Raising a lower bound with dressed operators: 6 electrons in 6 orbitals of the molecule C=C1NN1 with its C1–C2 bond stretched to 2.45 Å

The molecule C₂H₄N₂ (SMILES C=C1NN1, with its heavy atoms numbered from the left), with its C1–C2 bond stretched from 1.31 to 2.45 Å. Bond lengths in Å: C2–N4 1.39; C1–H5 1.07. We keep 6 electrons in 6 localized RHF/6-31G orbitals, and freeze the other 24. Filled in the mean field: 1 = σ(C2–N4), 2 = σ(C1–H5), 3 = p(C1). Empty: 4 = p(C2), 5 = σ*(C2–N4), 6 = σ*(C1–H5).

Let a_p and b_p remove an up and a down electron from orbital p, and E_pq = a_p†a_q + b_p†b_q. Then H = Σ h_pq E_pq + ½ Σ (pq|rs) (E_pq E_rs − δ_qr E_ps) is defined by these rounded integrals, with h_pq = h_qp and (pq|rs) = (qp|rs) = (rs|pq). Any others are set to zero. That can drop small repulsion integrals, apart from their mean field, which we add to h. With that and the rounding, this H is only a model of the active space. Energies are in millihartree.
h11 = −2315, h22 = −2578, h33 = −2025, h44 = −1592, h55 = −1321, h66 = −1647, h13 = −3, h15 = −38, h16 = 4, h25 = 2, h26 = −208, h34 = 72, h35 = −6, h45 = 17, h46 = −2, h56 = −5
(11|11) = 736, (11|22) = 161, (11|33) = 177, (11|44) = 468, (11|55) = 658, (11|66) = 156, (22|22) = 682, (22|33) = 467, (22|44) = 191, (22|55) = 167, (22|66) = 638, (33|33) = 517, (33|44) = 220, (33|55) = 188, (33|66) = 444, (44|44) = 556, (44|55) = 498, (44|66) = 186, (55|55) = 647, (55|66) = 163, (66|66) = 649
(14|14) = 20, (15|15) = 169, (23|23) = 49, (24|24) = 2, (26|26) = 156, (34|34) = 20, (36|36) = 26, (45|45) = 31
(11|13) = 2, (11|15) = −51, (11|16) = 2, (11|26) = 14, (11|34) = 43, (11|35) = −5, (11|45) = 11, (11|56) = −5, (22|15) = 19, (22|16) = −4, (22|25) = −2, (22|26) = 15, (22|34) = −54, (22|35) = 4, (33|15) = 25, (33|26) = 98, (33|34) = −58, (33|35) = 5, (44|14) = 4, (44|15) = 90, (44|26) = 24, (44|34) = 52, (44|35) = −3, (44|45) = 6, (55|15) = −10, (55|16) = 2, (55|26) = 17, (55|34) = 46, (55|35) = −5, (55|45) = 7, (55|56) = −4, (66|15) = 18, (66|16) = −4, (66|26) = −22, (66|34) = −51, (66|35) = 4
(12|26) = −2, (13|14) = 3, (13|15) = −2, (13|45) = 3, (14|15) = 4, (14|35) = 3, (14|45) = 21, (15|16) = −3, (15|26) = 5, (15|34) = 11, (15|45) = −3, (15|56) = 2, (23|24) = −10, (23|36) = 31, (23|46) = −7, (24|36) = −6, (26|34) = −16, (35|45) = 4, (36|46) = −6

E₀ is the lowest energy of this finite-basis H for 6 electrons with total spin 0. ⟨H⟩ is linear in the moments γ_pq = ⟨E_pq⟩ and Γ(pq|rs) = ⟨E_pq E_rs⟩ − δ_qr γ_ps, the spin-free one- and two-electron reduced density matrices (RDMs). As H is real, we can take the state to be real, with γ_pq = γ_qp and Γ(pq|rs) = Γ(rs|pq) = Γ(qp|sr). Minimizing ⟨H⟩ over all values of the moments that meet a chosen set of necessary conditions is a semidefinite program, and gives a lower bound (the variational 2-RDM method, or bootstrap).

Our operators are the excitations E_pq, the triplet excitations M_pq = √6 b_p†a_q, the singlet pairs S_pq = b_q a_p + b_p a_q, the triplet pairs T_pq = √6 a_q a_p, the hole pairs S† and T†, and c_p = √2 a_p and c†. The square roots only clear fractions. Averaging a state over all directions of its spin leaves γ and Γ unchanged, so we always do so, for trial states too. Then γ and Γ determine the averages of our operators' products. Normal ordering gives
⟨E_pq†E_rs⟩ = δ_pr γ_qs + Γ(qp|rs)
⟨T_pq†T_rs⟩ = Γ(pr|qs) − Γ(ps|qr)

The N-representability conditions that we impose are:
- Sum rules, two for the number of electrons and one for the total spin: Σ γ_pp = 6, Σ_r Γ(pq|rr) = 5γ_pq and Σ_r Γ(pr|rq) = −γ_pq.
- Box bounds: 0 ≤ γ_pp ≤ 2, 0 ≤ Γ(pp|qq) ≤ 4, and any other γ is within ±1 and Γ within ±2.
- ⟨A†A⟩ ≥ 0 for each single operator A above.
- The square O†O has ⟨O†O⟩ ≥ 0 for every real combination O of the operators in a chosen basis, so that their moment matrix ⟨A†B⟩ is positive semidefinite. It has a block for each type of operator, and the constant 1 counts as type E. Complete blocks give the P (S, T), Q (S†, T†) and G (E, M) conditions.

This H is small enough to diagonalize, so we do that first. To make a trial state, we take the main kets of the exact lowest state, and optimize and round their amplitudes. This trial state, which we don't normalize, gives an upper bound. In its kets, pq creates the singlet pair a_p†b_q† + a_q†b_p†, and pp creates a_p†b_p†.
ψ = 500|11 22 33⟩ − 44|11 33 66⟩ − 42|22 33 55⟩ + 12|11 22 34⟩ − 12|11 22 44⟩ − 8|11 22 66⟩ − 6|22 33 44⟩ − 4|11 23 46⟩ + 4|33 55 66⟩ + 3|11 26 34⟩ − 3|15 22 34⟩ + 2|13 22 45⟩
Its energy is U ≈ −8809.071, and its correlation energy, counted from its first ket, is 30. The orbitals hold 1.99, 1.98, 2.00, 0.00, 0.01 and 0.02 electrons. By the gap we mean U minus the lower bound, and by a gain or loss a rise or fall of the lower bound. We also solve with complete blocks beforehand, and use that bound and E₀ to judge our progress and decide when to stop.

We start with these operators in the basis:
Complete blocks: M, S, S†
The bound is then −9014.0.

The solver's cost grows with the size of the moment matrix, so here we add dressed operators: fixed combinations of up to 8 terms, each of which takes only one row. To find candidates, we take the matrix that each block would have if it were complete, as 1 − θ times its value at the minimizer plus θ times its value in ψ. We search it for small submatrices with a negative eigenvalue, and round the lowest eigenvectors of the most promising. There are three ways to use each: imposing only its own square, adding it to the basis as one operator, so that it can mix with the others in its block, and adding each of its terms separately. Each way includes the one before. At each step we try each candidate as one operator, and keep the one that gains most. Afterwards we compare the three ways for the winner and a random sample of the others. Choices are made before rounding, and ties or very near ties are broken arbitrarily. Gains, losses and computed bounds follow from the rounded gaps, so a very small gain or loss shows as zero. Moments, matrix entries, weights and other diagnostics are each rounded from unrounded values, so they can disagree in the last digits, or show as zero when small. Numbers are computed in floating point unless they are called proved. Proved bounds are rounded outwards, and the windows between them come from the printed numbers, as do percentages. By the minimizer we mean the optimal moments, taken near their analytic centre if they aren't unique.

The dual solution is a certificate: it writes ⟨H⟩ as the bound plus nonnegative terms, such as weighted squares. A term's slack is its value in ψ, so the slacks add up to the gap and show where the bound, or ψ, falls short. In a tight certificate, an operator's square can therefore have a large weight only if the operator nearly annihilates ψ. A certificate's split into squares isn't unique, so squares that we quote in different places can come from different splits. If a square averages to −v at the minimizer, forcing it up to zero should raise the bound by about kv²/2, where k is its stiffness. A new operator often gains more than that, since it allows other squares too. One extra solve gives the stiffness of every square: 1/k = gᵀ(∇²Φ)⁻¹g, where g is the gradient of that average with respect to the independent moments, and Φ = −μ Σ log det is the interior-point solver's barrier, summed over the blocks and scalar inequalities, at the central path's point with μ = gap/200.

Step 1. The gap is 204.9. We try 11 candidates, and show 5.
The minimizer has Γ(14|45) = 1.34 (0.00 in ψ; coefficient 42 in ⟨H⟩, counting every term with this moment) and Γ(15|44) = −1.16 (0.00 in ψ; coefficient 180 in ⟨H⟩). For A = T45, B = T14 and C = T35,
⟨A†A⟩ = Γ(44|55) − Γ(45|54) = 0
⟨A†B⟩ = Γ(14|45) − Γ(15|44) = 2.50, ⟨B†B⟩ = Γ(11|44) − Γ(14|41) = 0
⟨A†C⟩ = Γ(34|55) − Γ(35|54) = −1.48, ⟨B†C⟩ = Γ(13|45) − Γ(15|43) = 0.47, ⟨C†C⟩ = Γ(33|55) − Γ(35|53) = 2.61
So O = A − 0.9B + 0.4C has ⟨O†O⟩ = −5.6, against 0.02 in ψ.
θ | O | ⟨O†O⟩ | in ψ | k | kv²/2 | gain from its square | as one operator | as separate terms
0 | E11 − E22 + E55 − E66 − 0.8 E33 + 0.8 E44 + 0.7 E34 + 0.7 E43 | −24 | 3.4 | 1.1 | 317 | 98.4 | 98.4 | 177.1
0.7 | E11 − 0.9 E66 + 0.7 E44 + 0.7 E55 − 0.6 E22 + 0.6 E34 − 0.5 E33 | −12 | <0.1 | 4.9 | 353 | 159.5 | 159.5 | 176.6
0.7 | E11 − E33 + 0.9 E55 − 0.8 E66 | −6.5 | 0.02 | 12 | 254 | 117.0 | 117.0 | 120.2
0 | E33 − 0.8 E11 − 0.7 E55 | −2.5 | 0.16 | 36 | 113 | 54.7 | 54.7 | 55.8
0 | T45 − 0.9 T14 + 0.4 T35 | −5.6 | 0.02 | 6.8 | 107 | 29.2 | 29.2 | 55.6
We keep E11 − 0.9 E66 + 0.7 E44 + 0.7 E55 − 0.6 E22 + 0.6 E34 − 0.5 E33. The sum E22 + E66 counts the electrons in σ(C1–H5) and σ*(C1–H5) together, and that number fluctuates much less than its parts: its variance is 0.0010 in ψ, against 0.031 for E22 alone.

Step 2. The gap is 45.4. We try 9 candidates, and show 5.
The minimizer has Γ(15|44) = −0.34 (0.00 in ψ; coefficient 180 in ⟨H⟩), γ11 = 1.94, γ44 = 0.40, γ55 = 0.06, Γ(15|15) = −0.33, Γ(15|51) = 0.00 and Γ(44|44) = 0.07. For O = E15 + 0.6 E44 + 0.3 E51,
⟨O†O⟩ = [γ55 + Γ(15|51)] + 0.36[γ44 + Γ(44|44)] + 0.09[γ11 + Γ(15|51)] + 1.56Γ(15|44) + 0.6Γ(15|15) = 0.06 + 0.17 + 0.17 − 0.53 − 0.20 = −0.33, against 0.094 in ψ.
θ | O | ⟨O†O⟩ | in ψ | k | kv²/2 | gain from its square | as one operator | as separate terms
0 | E15 − E26 + E34 + 0.9 E44 − 0.7 E33 + 0.5 E43 + 0.4 E51 − 0.4 E62 | −3.2 | 2.6 | 1.5 | 7.7 | 4.7 | 15.1 | 40.1
0.7 | E26 − 0.9 E15 − 0.7 E44 + 0.6 E33 − 0.5 E11 − 0.4 E34 − 0.2 E51 + 0.2 E62 | −1.3 | 0.10 | 11 | 9.3 | 12.2 | 21.8 | 37.2
0.7 | E15 + 0.6 E44 + 0.1 E51 | −0.26 | 0.002 | 270 | 9.1 | 12.4 | 17.2 | 23.2
0 | E15 + 0.6 E44 + 0.3 E51 | −0.33 | 0.094 | 150 | 8.2 | 10.5 | 20.0 | 23.2
0 | T45 − 0.5 T14 | −0.33 | 0.002 | 91 | 5.0 | 9.9 | 9.9 | 12.5
We keep E26 − 0.9 E15 − 0.7 E44 + 0.6 E33 − 0.5 E11 − 0.4 E34 − 0.2 E51 + 0.2 E62. To see why E26 and E62 go together, note that E26|11 33 66⟩ = E62|11 22 33⟩. These kets have amplitudes −44 and 500 in ψ, so they cancel in E26 + 0.088 E62. Its square averages to 0.00083 in ψ, against 0.016 for E26 alone.

Step 3. The gap is 23.59. We try 13 candidates, and show 6.
Slack in each block or other part of the certificate, leaving out any that rounds to zero: single operators 0.5, E 4.6, M 12.9, S 3.0, S† 2.6.
Terms with most slack, taking at most one from each block: the square of E11 + 0.79 E44 − 0.79 E66 + 0.63 E34 + … with weight 83 has 5; the square of M24 − 0.27 M25 + 0.21 M23 + 0.15 M64 + … with weight 51 has 2.3.
The minimizer has Γ(15|26) = −0.36 (0.00 in ψ; coefficient 10 in ⟨H⟩). For A = E15, B = E26, C = E51 and D = E62,
⟨A†A⟩ = γ55 + Γ(15|51) = 0.03
⟨A†B⟩ = Γ(15|62) = −0.03, ⟨B†B⟩ = γ66 + Γ(26|62) = 0.03
⟨A†C⟩ = Γ(15|15) = −0.23, ⟨B†C⟩ = Γ(15|26) = −0.36, ⟨C†C⟩ = γ11 + Γ(15|51) = 1.97
⟨A†D⟩ = Γ(15|26) = −0.36, ⟨B†D⟩ = Γ(26|26) = −0.23, ⟨C†D⟩ = Γ(15|62) = −0.03, ⟨D†D⟩ = γ22 + Γ(26|62) = 1.97
So O = A + B + 0.3C + 0.3D has ⟨O†O⟩ = −0.36, against 0.18 in ψ.
θ | O | ⟨O†O⟩ | in ψ | k | kv²/2 | gain from its square | as one operator | as separate terms
0 | E15 + E26 + 0.3 E51 + 0.3 E62 | −0.36 | 0.18 | 58 | 3.8 | 2.93 | 2.95 | 11.37
0.7 | E15 + 0.9 E26 + 0.2 E44 + 0.1 E51 + 0.1 E62 | −0.20 | 0.002 | 300 | 6.0 | 4.70 | 4.80 | 14.23
0.7 | T45 − 0.3 T14 + 0.1 T35 − 0.03 T13 | −0.053 | 0.0070 | 380 | 0.53 | 1.58 | 1.58 | 2.67
0.7 | T45 − 0.3 T14 | −0.022 | 0.0005 | 320 | 0.08 | 0.23 | 0.23 | 0.42
0 | T23† − 0.3 T36† + 0.1 T46† | −0.069 | 0.061 | 290 | 0.69 | 1.29 | 1.29 | 1.90
0.7 | T23† + 0.03 T46† | −0.023 | 0.0034 | 4100 | 1.1 | 0.67 | 0.67 | 1.10
We keep E15 + 0.9 E26 + 0.2 E44 + 0.1 E51 + 0.1 E62. Note that E15|22 33 55⟩ = E51|11 22 33⟩. These kets have amplitudes −42 and 500 in ψ, so they cancel in E15 + 0.084 E51. Its square averages to 0.00054 in ψ, against 0.014 for E15 alone.

Step 4. The gap is 18.79. We try 13 candidates, and show 6.
The minimizer has Γ(15|34) = −0.30 (−0.03 in ψ; coefficient 22 in ⟨H⟩) and Γ(14|35) = 0.20 (0.00 in ψ; coefficient 6 in ⟨H⟩). For A = T45, B = T14 and C = T13,
⟨A†A⟩ = Γ(44|55) − Γ(45|54) = 0
⟨A†B⟩ = Γ(14|45) − Γ(15|44) = 0.00, ⟨B†B⟩ = Γ(11|44) − Γ(14|41) = 0.12
⟨A†C⟩ = Γ(14|35) − Γ(15|34) = 0.50, ⟨B†C⟩ = Γ(11|34) − Γ(13|41) = −0.41, ⟨C†C⟩ = Γ(11|33) − Γ(13|31) = 5.82
So O = A − 0.3B − 0.1C has ⟨O†O⟩ = −0.056, against 0.061 in ψ.
θ | O | ⟨O†O⟩ | in ψ | k | kv²/2 | gain from its square | as one operator | as separate terms
0.7 | E26 − 0.5 E15 − 0.1 E43 + 0.1 E62 | −0.085 | 0.014 | 950 | 3.4 | 2.54 | 7.76 | 13.25
0 | E26 − 0.2 E43 + 0.1 E62 | −0.061 | 0.065 | 380 | 0.71 | 0.69 | 5.76 | 9.71
0 | T45 − 0.3 T14 − 0.1 T13 | −0.056 | 0.061 | 450 | 0.71 | 1.11 | 1.11 | 1.95
0 | T45 − 0.1 T13 | −0.042 | 0.053 | 380 | 0.34 | 0.39 | 0.39 | 1.15
0.7 | T45 + 0.2 T34 + 0.1 T35 − 0.03 T13 | −0.032 | 0.0039 | 1300 | 0.67 | 1.24 | 1.24 | 1.63
0.7 | T23† + 0.03 T46† | −0.030 | 0.0034 | 3900 | 1.8 | 0.89 | 0.89 | 1.20
We keep E26 − 0.5 E15 − 0.1 E43 + 0.1 E62. Since E15 takes an electron from the nearly empty σ*(C2–N4), it nearly annihilates ψ, and its square averages to only 0.014 there.

Step 5. The gap is 11.03. We try 14 candidates, and show 5.
Slack by part: single operators 0.1, E 5.7, M 3.3, S 1.0, S† 0.9.
Terms with most slack: the square of E11 − 0.93 E66 + 0.73 E55 + 0.7 E44 + … with weight 97 has 4.8; the square of M46 − 0.44 M36 − 0.17 M32 + 0.1 M64 + … with weight 27 has 1.3.
The minimizer has Γ(34|43) = 0.020 (0.001 in ψ; coefficient 20 in ⟨H⟩), Γ(35|44) = 0.006 (0.000 in ψ; coefficient −6 in ⟨H⟩), Γ(34|45) = −0.004 (0.000 in ψ; coefficient 0 in ⟨H⟩), Γ(33|44) = 0.021, Γ(44|55) = 0.002 and Γ(45|54) = 0.002. For O = T45 + 0.9 T34,
⟨O†O⟩ = [Γ(44|55) − Γ(45|54)] + 0.81[Γ(33|44) − Γ(34|43)] + 1.8[Γ(34|45) − Γ(35|44)] = 0.0000 + 0.0008 − 0.0180 = −0.0172, against 0.0013 in ψ.
θ | O | ⟨O†O⟩ | in ψ | k | kv²/2 | gain from its square | as one operator | as separate terms
0.7 | E11 + 0.9 E55 + 0.7 E44 − 0.7 E66 − 0.6 E22 − 0.4 E33 | −0.083 | 0.0057 | 350 | 1.2 | 1.60 | 3.08 | 7.14
0.7 | E44 − 0.9 E66 + 0.8 E11 − 0.8 E22 + 0.7 E55 | −0.078 | 0.0055 | 470 | 1.4 | 1.87 | 3.36 | 6.88
0 | E44 − 0.9 E66 + 0.7 E11 − 0.7 E22 + 0.6 E55 | −0.070 | 0.0064 | 500 | 1.2 | 1.63 | 3.03 | 6.88
0 | T45 + 0.9 T34 | −0.017 | 0.0013 | 110 | 0.02 | 0.03 | 0.03 | 0.03
0.7 | T23† − 0.4 T36† + 0.1 T24† | −0.0086 | 0.00068 | 1000 | 0.04 | 0.12 | 0.12 | 0.17
We keep E44 − 0.9 E66 + 0.8 E11 − 0.8 E22 + 0.7 E55. The sum E11 + E55 counts the electrons in σ(C2–N4) and σ*(C2–N4) together, and that number fluctuates much less than its parts: its variance is 0.00057 in ψ, against 0.028 for E55 alone.

Step 6. The gap is 7.67. We try 12 candidates, and show 5.
The minimizer has Γ(34|43) = 0.039 (0.00 in ψ; coefficient 20 in ⟨H⟩), Γ(35|44) = 0.013 (0.000 in ψ; coefficient −6 in ⟨H⟩), Γ(34|45) = −0.009 (0.000 in ψ; coefficient 0 in ⟨H⟩), Γ(33|44) = 0.039, Γ(44|55) = 0.003 and Γ(45|54) = 0.003. For O = T34 + T45,
⟨O†O⟩ = [Γ(33|44) − Γ(34|43)] + [Γ(44|55) − Γ(45|54)] + 2[Γ(34|45) − Γ(35|44)] = 0.000 + 0.000 − 0.044 = −0.044, against 0.0015 in ψ.
θ | O | ⟨O†O⟩ | in ψ | k | kv²/2 | gain from its square | as one operator | as separate terms
0.7 | E35 − 0.9 E44 − 0.8 E15 + 0.7 E66 + 0.6 E22 − 0.6 E33 − 0.1 E51 | −0.057 | 0.0049 | 97 | 0.16 | 0.17 | 0.39 | 4.95
0 | E35 − 0.8 E44 + 0.8 E66 + 0.5 E22 − 0.5 E33 | −0.036 | 0.0052 | 110 | 0.07 | 0.09 | 0.21 | 2.87
0 | T34 + T45 | −0.044 | 0.0015 | 85 | 0.08 | 0.10 | 0.10 | 0.10
0 | T15† − T34† | −0.014 | 0.0035 | 69 | 0.01 | 0.01 | 0.01 | 0.01
0.7 | T15† − 0.8 T34† | −0.011 | 0.0027 | 110 | 0.01 | 0.01 | 0.01 | 0.01
We keep E35 − 0.9 E44 − 0.8 E15 + 0.7 E66 + 0.6 E22 − 0.6 E33 − 0.1 E51. The sum E22 + E66 counts the electrons in σ(C1–H5) and σ*(C1–H5) together, and that number fluctuates much less than its parts: its variance is 0.0010 in ψ, against 0.032 for E66 alone.

Step 7. The gap is 7.28. We try 14 candidates, and show 6.
Slack by part: single operators 0.2, E 4.1, M 1.7, S 0.7, S† 0.6.
Terms with most slack: the square of E11 − 0.99 E66 + 0.95 E44 − 0.75 E22 + … with weight 93 has 3.0.
The minimizer has Γ(34|55) = −0.008 (0.000 in ψ; coefficient 92 in ⟨H⟩) and Γ(35|54) = 0.006 (0.000 in ψ; coefficient 8 in ⟨H⟩). For A = T45 and B = T35,
⟨A†A⟩ = Γ(44|55) − Γ(45|54) = 0
⟨A†B⟩ = Γ(34|55) − Γ(35|54) = −0.0137, ⟨B†B⟩ = Γ(33|55) − Γ(35|53) = 0.034
So O = A + 0.4B has ⟨O†O⟩ = −0.0055, against 0.0070 in ψ.
θ | O | ⟨O†O⟩ | in ψ | k | kv²/2 | gain from its square | as one operator | as separate terms
0.7 | E24 + 0.8 E15 + 0.5 E35 + 0.5 E36 − 0.4 E25 + 0.2 E44 + 0.1 E51 | −0.025 | 0.0025 | 34 | 0.01 | 0.00 | 0.03 | 3.59
0.7 | E24 + 0.7 E15 + 0.5 E36 + 0.07 E51 | −0.013 | 0.0006 | 74 | 0.01 | 0.00 | 0.01 | 2.59
0 | E66 − 0.7 E44 + 0.6 E22 − 0.6 E33 − 0.6 E55 | −0.023 | 0.018 | 890 | 0.24 | 0.19 | 1.29 | 3.51
0 | T34 − 0.7 T26 − 0.7 T45 − 0.4 T15 − 0.3 T35 | −0.042 | 0.0054 | 52 | 0.05 | 0.02 | 0.02 | 0.24
0 | T45 + 0.4 T35 | −0.0055 | 0.0070 | 2000 | 0.03 | 0.05 | 0.05 | 0.10
0.7 | T26† − 0.9 T34† | −0.022 | 0.0006 | 54 | 0.01 | 0.00 | 0.00 | 0.00
We keep E66 − 0.7 E44 + 0.6 E22 − 0.6 E33 − 0.6 E55. Note that E22|11 22 33⟩ = E33|11 22 33⟩. So this ket of ψ is annihilated by E22 − E33. Its square averages to 0.035 in ψ, against 4.0 for E22 alone.

Step 8. The gap is 5.99. We try 15 candidates, and show 5.
The minimizer has Γ(11|34) = 0.30 (0.09 in ψ; coefficient 86 in ⟨H⟩) and Γ(26|43) = −0.020 (−0.004 in ψ; coefficient −32 in ⟨H⟩). For A = E26, B = E15, C = E34 and D = E11,
⟨A†A⟩ = γ66 + Γ(26|62) = 0.016
⟨A†B⟩ = Γ(15|62) = 0.012, ⟨B†B⟩ = γ55 + Γ(15|51) = 0.016
⟨A†C⟩ = Γ(26|43) = −0.020, ⟨B†C⟩ = Γ(15|43) = 0.015, ⟨C†C⟩ = γ44 + Γ(34|43) = 0.043
⟨A†D⟩ = Γ(11|26) = 0.00, ⟨B†D⟩ = γ15 + Γ(11|15) = 0.01, ⟨C†D⟩ = Γ(11|34) = 0.30, ⟨D†D⟩ = γ11 + Γ(11|11) = 3.97
So O = A − 0.9B + 0.9C − 0.1D has ⟨O†O⟩ = −0.031, against 0.042 in ψ.
θ | O | ⟨O†O⟩ | in ψ | k | kv²/2 | gain from its square | as one operator | as separate terms
0 | E26 + E34 − 0.9 E15 − 0.1 E22 | −0.034 | 0.039 | 140 | 0.08 | 0.09 | 0.45 | 1.82
0.7 | E26 + 0.7 E34 + 0.4 E35 − 0.3 E15 + 0.07 E62 − 0.03 E22 | −0.023 | 0.0013 | 540 | 0.14 | 0.18 | 0.25 | 3.96
0 | E26 − 0.9 E15 + 0.9 E34 − 0.1 E11 | −0.031 | 0.042 | 170 | 0.08 | 0.08 | 0.54 | 1.94
0 | E24 + 0.6 E23 − 0.5 E64 | −0.0060 | 0.0038 | 2000 | 0.04 | 0.08 | 0.08 | 0.09
0 | T26† − 0.9 T34† + 0.3 T12† − 0.3 T16† + 0.3 T35† + 0.02 T45† | −0.012 | 0.0062 | 30 | <0.01 | 0.00 | 0.00 | 0.00
We keep E26 − 0.9 E15 + 0.9 E34 − 0.1 E11. Since E34 takes an electron from the nearly empty p(C2), it nearly annihilates ψ, and its square averages to only 0.0047 there.

Step 9. The gap is 5.45. We try 13 candidates, and show 6.
Slack by part: single operators 0.1, E 3.6, M 0.8, S 0.3, S† 0.7.
Terms with most slack: the square of E66 − 0.86 E44 − 0.71 E11 − 0.7 E55 + … with weight 149 has 2.9.
The minimizer has Γ(15|34) = −0.066 (−0.031 in ψ; coefficient 22 in ⟨H⟩). For A = E15, B = E51 and C = E43,
⟨A†A⟩ = γ55 + Γ(15|51) = 0.0155
⟨A†B⟩ = Γ(15|15) = −0.1698, ⟨B†B⟩ = γ11 + Γ(15|51) = 1.98
⟨A†C⟩ = Γ(15|34) = −0.066, ⟨B†C⟩ = Γ(15|43) = 0.01, ⟨C†C⟩ = γ33 + Γ(34|43) = 1.99
So O = A + 0.09B + 0.03C has ⟨O†O⟩ = −0.0011, against 0.00055 in ψ.
θ | O | ⟨O†O⟩ | in ψ | k | kv²/2 | gain from its square | as one operator | as separate terms
0 | E24 + 0.7 E36 | −0.011 | 0.0002 | 220 | 0.01 | 0.01 | 0.01 | 0.01
0 | E15 + 0.09 E51 + 0.03 E43 | −0.0011 | 0.00055 | 240000 | 0.15 | 0.17 | 1.61 | 2.59
0 | T34 + 0.9 T15 − 0.7 T26 − 0.2 T35 | −0.052 | 0.0025 | 17 | 0.02 | 0.02 | 0.02 | 0.09
0 | T34† + 0.9 T15† − 0.8 T26† − 0.2 T35† | −0.055 | 0.0017 | 15 | 0.02 | 0.01 | 0.01 | 0.05
0 | T15† + 0.7 T34† | −0.020 | 0.0015 | 52 | 0.01 | 0.01 | 0.01 | 0.02
0.7 | T34† + 0.9 T15† − 0.9 T26† − 0.2 T35† | −0.058 | 0.0016 | 13 | 0.02 | 0.01 | 0.01 | 0.05
We keep E15 + 0.09 E51 + 0.03 E43.

Step 10. The gap is 3.84. We try 15 candidates, and show 6.
The minimizer has Γ(15|36) = −0.10 (0.00 in ψ; coefficient 0 in ⟨H⟩). For A = E15, B = E36, C = E51 and D = E63,
⟨A†A⟩ = γ55 + Γ(15|51) = 0.016
⟨A†B⟩ = Γ(15|63) = 0.000, ⟨B†B⟩ = γ66 + Γ(36|63) = 0.009
⟨A†C⟩ = Γ(15|15) = −0.17, ⟨B†C⟩ = Γ(15|36) = −0.10, ⟨C†C⟩ = γ11 + Γ(15|51) = 1.98
⟨A†D⟩ = Γ(15|36) = −0.10, ⟨B†D⟩ = Γ(36|36) = −0.09, ⟨C†D⟩ = Γ(15|63) = 0.00, ⟨D†D⟩ = γ33 + Γ(36|63) = 1.98
So O = A + 0.9B + 0.1C + 0.1D has ⟨O†O⟩ = −0.025, against 0.016 in ψ.
θ | O | ⟨O†O⟩ | in ψ | k | kv²/2 | gain from its square | as one operator | as separate terms
0 | E15 + 0.9 E36 + 0.1 E51 + 0.1 E63 | −0.025 | 0.016 | 17 | 0.01 | 0.00 | 0.00 | 0.98
0 | E13 + 0.7 E54 | −0.0030 | 0.012 | 2700 | 0.01 | 0.02 | 0.05 | 0.07
0 | E13 + 0.7 E54 − 0.3 E45 | −0.0054 | 0.013 | 1200 | 0.02 | 0.02 | 0.06 | 0.08
0 | T34 − 0.6 T15 − 0.5 T26 + 0.4 T45 | −0.024 | 0.0014 | 49 | 0.01 | 0.01 | 0.01 | 0.06
0 | T34 − 0.7 T15 − 0.5 T26 | −0.022 | 0.0015 | 43 | 0.01 | 0.00 | 0.00 | 0.04
0.7 | T26† − 0.6 T34† | −0.011 | 0.0002 | 120 | 0.01 | 0.01 | 0.01 | 0.01
We keep E13 + 0.7 E54 − 0.3 E45.

Step 11. The gap is 3.78. We try 13 candidates, and show 4.
Terms with most slack: the square of E66 + 0.91 E26 − 0.87 E11 + 0.81 E22 + … with weight 145 has 1.3; the square of S33† + 0.27 S26† − 0.26 S34† + 0.2 S11† + … with weight 85 has 0.42.
The minimizer has Γ(35|44) = 0.0028 (0.0000 in ψ; coefficient −6 in ⟨H⟩) and Γ(34|43) = 0.006 (0.001 in ψ; coefficient 20 in ⟨H⟩). For A = T34 and B = T45,
⟨A†A⟩ = Γ(33|44) − Γ(34|43) = 0
⟨A†B⟩ = Γ(34|45) − Γ(35|44) = −0.0047, ⟨B†B⟩ = Γ(44|55) − Γ(45|54) = 0
So O = A + B has ⟨O†O⟩ = −0.0094, against 0.0015 in ψ.
θ | O | ⟨O†O⟩ | in ψ | k | kv²/2 | gain from its square | as one operator | as separate terms
0.7 | E26 − 0.3 E34 + 0.1 E62 − 0.04 E43 | −0.0061 | 0.00078 | 14000 | 0.26 | 0.31 | 0.68 | 1.75
0 | E26 − 0.3 E44 + 0.08 E62 | −0.0016 | 0.00077 | 28000 | 0.04 | 0.06 | 0.76 | 1.10
0 | T34 + T45 | −0.0094 | 0.0015 | 780 | 0.03 | 0.04 | 0.04 | 0.04
0.7 | T34 − 0.7 T26 + 0.6 T45 + 0.5 T15 | −0.027 | 0.0010 | 34 | 0.01 | 0.00 | 0.00 | 0.08
We keep E26 − 0.3 E44 + 0.08 E62.

With 11 dressed operators, the bound is −8812.09 and the gap is 3.02. We stop here to keep the program small. The operators' squares alone would leave a gap of 16.60, and their separate terms (16 operators) would leave 2.010.
For comparison, a greedy search with up to 11 plain operators picks these, with the gap after each: E11, E33, E55 and E66 → 84.7; E22 → 48.6; E15 → 32.5; the constant → 25.02; E26 → 19.53; E62 → 15.14; E43 → 10.33; E34 → 5.80.

Completing every block, which gives all of P, Q and G, would leave a gap of 1.629. Adding the T1 and T2 conditions as well, ⟨O†O + OO†⟩ ≥ 0 for every cubic O, would leave 0.219.

The sum-of-squares certificate for the conditions that we chose, rounded to rational numbers and verified in exact arithmetic, proves E₀ ≥ −8812.10. These are some of its main squares:
weight | operator | slack
188 | S11† − 0.36 S15† + 0.08 S55† + 0.03 S35† + … | 0.09
167 | M66 + 0.74 M22 + 0.53 M44 + 0.48 M33 + … | 0.09
143 | E15 + 0.88 E11 − 0.87 E66 − 0.78 E22 + … | 0.64
112 | M26 − 0.33 M33 − 0.26 M44 − 0.21 M55 + … | 0.09
102 | S55 − 0.53 S15 + 0.12 S45 + 0.09 S11 + … | 0.05
22 | M15 + 0.29 M13 + 0.21 M31 − 0.13 M44 + … | 0.11

With the trial state, we have proved −8812.10 ≤ E₀ ≤ −8809.07, a window of 3.03, or 10% of ψ's correlation energy. Our earlier diagonalization gave E₀ ≈ −8809.29, so the lower bound is off by 2.81 and the upper by 0.22.